Delsarte–Yudin and Cohn–Woo three-point bounds for 33 particles on the sphere S⁶ with the logarithmic repulsion −ln r

N = 33 classical particles lie on the unit sphere in ℝ⁷, and r is the chord between two. The energy E sums −ln r over all 528 pairs, and E₀ is its minimum.

Bounds are rounded outwards (lower ones down, upper ones up). The percentages that pairs and triples leave or close come from the printed bounds.

With t = x·y = 1 − r²/2, a pair has f(t) = −½ ln(2 − 2t). The zonal polynomials of S⁶ are P₁ = t, P₂ = (7t² − 1)/6, P₃ = (3t³ − t)/2, P₄ = (33t⁴ − 18t² + 1)/16, … By the addition theorem, each structure factor S_k = 1 + (2/33) Σ_pairs P_k(t) is a sum of squares. For h = Σ c_k P_k,
E = 544.5 c₀ − 16.5 h(1) + Σ_pairs (f − h) + 16.5 Σ_(k≥1) c_k S_k,
so E₀ ≥ 544.5 c₀ − 16.5 h(1) if h ≤ f and c₁, c₂, … ≥ 0.

Where should h touch f? The uniform moments are ⟨t^j⟩ = 0, 1/7, 0, 1/21, … If S₁ to S_m vanished, a particle's 32 partners would have Σ t^j = 33⟨t^j⟩ − 1 = −1, 26/7, −1, 4/7, … up to j = m. Rule m, the Gauss or Radau quadrature for these sums, puts w partners at each root t of a polynomial. As f's derivatives are nonnegative, its Hermite interpolant there is an h ≤ f. Each has c_k ≥ 0, and proves E₀ ≥ 16.5 Σ w f. The last column is the rule's own 1 + Σ w P_(m+1)(t), which no real configuration can make negative. All entries are calculated from the unrounded t and w.
m | polynomial | t (w) | f(t) | lower bound | S_(m+1)
1 | 32t + 1 | −1/32 (32) | −0.3620 | −191.2 | −4.3
2 | (t + 1)(217t − 19) | −1 (3.5), 0.088 (28.5) | −0.6931, −0.3008 | −181.44 | −3.7
3 | 175t² + 42t − 19 | −0.471 (11.95), 0.231 (20.05) | −0.5394, −0.2155 | −177.6439 | 0.15
At m = 4 the rule needs w = −0.18 at t = −1. Rule 3 has S₅ = 2.2, S₆ = 1.5, S₇ = 0.20, S₈ = 0.81, S₉ = 1.3, and nothing negative up to k = 16, so by duality those degrees add nothing.

For an explicit h of degree 3, round the nodes to −0.45, −0.45, 0.25, 0.25 (doubled where h is tangent). Calculated unrounded and shown to 7 decimals, f's divided differences are
order 0: −0.5323554, −0.5323554, −0.2027326, −0.2027326
order 1: 0.3448276, 0.4708897, 0.6666667
order 2: 0.1800888, 0.2796813
order 3: 0.1422751
h = −0.5323554 + 0.3448276(t + 0.45) + 0.1800888(t + 0.45)² + 0.1422751(t + 0.45)²(t − 0.25)
= −0.3479177 + 0.5037063t + 0.2725676t² + 0.1422751t³
= −0.3089794 + 0.5511313 P₁ + 0.2336294 P₂ + 0.09485 P₃.
Here f − h = (t + 0.45)²(t − 0.25)² f⁽⁴⁾(ξ)/24 ≥ 0, h(1) = 0.5706313 and E₀ ≥ −177.655.

Could real particles follow rule 3? Call its shells A, B. The polynomials ℓ_a = Σ ℓ_ak P_k that are 1 on shell a and 0 on the others are 0.3289 − 1.4258 P₁, 0.6711 + 1.4258 P₁. Sums of their products would be uniform averages, so a pair in shell c, at t, would carry 33 Σ ℓ_ak ℓ_bk P_k(t)/n_k − ℓ_a(1)δ_bc − ℓ_b(1)δ_ac triangles with the other sides a and b, where n_k = 1, 7 counts harmonics. The table uses the unrounded t and ℓ.
ab on c | Gram determinant | count
AA on A | 0.127 | 1.253
AB on A | 0.606 | 9.698
BB on A | 0.622 | 10.351
AA on B | 0.606 | 5.781
AB on B | 0.622 | 6.17
BB on B | 0.865 | 12.879
The counts aren't all integers. About one particle, each of its B partners would see others at azimuthal cosines −0.553 (×6.17), 0.187 (×12.879), so (from the unrounded values) their structure factors on S⁵ would start 0, 0, 0.06, 0.78, 2.23, 0.99.

For three distinct particles x, y, z let u = x·y, v = x·z, p = y·z − uv and q = (1 − u²)(1 − v²). The zonal polynomials of the azimuths about x become Q₀ = 1, Q₁ = p, Q₂ = (6p² − q)/5, Q₃ = (8p³ − 3pq)/5, Q₄ = (80p⁴ − 48p²q + 3q²)/35, Q₅ = (24p⁵ − 20p³q + 3pq²)/7, … Averaged over triples, M_k[i, j] = 31⟨u^i v^j Q_k⟩ + ⟨u^(i+j) (1 − u²)^k⟩ is positive semidefinite, by the same addition theorem, and the Gram determinant requires q ≥ p². A semidefinite program adds this up to total degree D, and interval arithmetic verifies its bound.
D | moments | nearest shells t (w) with w > 0.06, uncertified | lower bound | seconds
6 | 22 | −0.47 (12), 0.23 (20) | no gain | 0.1
8 | 40 | −0.47 (12), 0.23 (20) | no gain | 0.4
10 | 66 | −0.47 (12), 0.23 (20) | no gain | 0.8
12 | 101 | −0.47 (12), 0.23 (20) | no gain | 1.8

The best of 1000 numerical descents has, numerically, 2 kinds of site (24 + 9). Its pairs lie at t = −0.575 (×36), −1/2 (×18), −0.461 (×72), −0.404 (×72), 0.192 (×108), 0.231 (×144), 0.234 (×36), 1/4 (×18), 0.362 (×24), where f = −0.5736, −0.5493, −0.5362, −0.5163, −0.2402, −0.2155, −0.2135, −0.2027, −0.1218 (at the unrounded t). Its verified energy gives −177.6439 ≤ E₀ ≤ −177.5560. Random positions average −159.18, so the correlation energy (the amount that the upper bound saves) is 18.38. Pairs alone leave 0.48% of the correlation energy. Triples close 0% of that at D = 6, 0% at D = 8, 0% at D = 10 and 0% at D = 12, leaving 0.48%.